Proving the ground-state spin of a seven-site cluster with 10 bonds as a hopping varies

The seven sites have one orbital each, and the 10 bonds are 1–2–3–4, 1–3, 1–4, 2–4, 2–6, 3–5, 3–6 and 3–7. The Hamiltonian is H = −t Σ hᵢⱼ + Σ εᵢnᵢ + U Σ nᵢ↑nᵢ↓, where hᵢⱼ = Σσ (c†ᵢσ cⱼσ + h.c.) hops along a bond. Here t = 1 and U = 6, so energies are in units of t. The site energy εᵢ is −2 on site 3, and 0 elsewhere.

Let H(λ) be this Hamiltonian with the hopping on 1–4 multiplied by λ. E(S) is the finite model's lowest energy with seven electrons and total spin S. Which spin is lowest at each point of 0.4 ≤ λ ≤ 1?

Lower bounds are rounded down, intervals where the spin is proved are rounded inwards, and those that contain a crossing outwards. Percentages come from the printed intervals.

Values on a grid prove nothing in between, but each E is a minimum of functions linear in λ, and so is concave. It therefore lies above the chord through any two lower bounds, between their points, and below the straight line ⟨H(λ)⟩ of any one trial state, whose slope is that state's hopping energy on the scaled bonds per unit λ. The lower bounds below come from verified Cholesky factorizations (the numbers of multiplets are 784 for S = 1/2 and 392 for S = 3/2; 1.1 s in all), and the lines from the lowest state at each point, rounded upwards.

λ | E(1/2) ≥ | line above E(1/2) | E(3/2) ≥ | line above E(3/2) | other spins ≥
0.4 | −4.8357 | −4.8435 + 0.0198λ | −4.9745 | −4.9882 + 0.0344λ | −4.1839
0.7 | −4.9140 | −4.316 − 0.8541λ | −4.9665 | −4.9799 + 0.0194λ | −4.1744
0.755 | −4.9624 | −4.2786 − 0.9055λ | −4.9655 | −4.9779 + 0.0167λ | −4.1732
1 | −5.2095 | −4.1063 − 1.1031λ | −4.9629 | −4.9674 + 0.0047λ | −4.1696

The lines above E(3/2) from λ = 0.4 and 0.7 meet at λ ≈ 0.5533, at a height of −4.9692. The nearest rival chord, under E(1/2), is at −4.8757 there and clears both ends too, so S = 3/2 on that whole interval. Between λ = 1 and 0.755, the chord under E(3/2) minus the line −4.1063 − 1.1031λ above E(1/2) goes from 0.2465 to −0.0263595, which gives S = 1/2 from 1 down to 0.779. The points were chosen one at a time, each near the middle of a long stretch that was still open. Using every interval's chords and the lines from its two ends, they decide this much:

point added | proved | share of the range left open
0.4 and 1 | S = 3/2 on (0.4, 0.611); S = 1/2 on (0.781, 1) | 28%
0.7 | S = 3/2 on (0.4, 0.752); S = 1/2 on (0.761, 1) | 1.5%
0.755 | S = 3/2 on (0.4, 0.7578); S = 1/2 on (0.7586, 1) | 0.13%

The quartet and the doublet cross somewhere in 0.7578 ≤ λ ≤ 0.7586. At λ = 0.755 their lines' slopes are 0.0167 and −0.9055, so raising λ favours the doublet.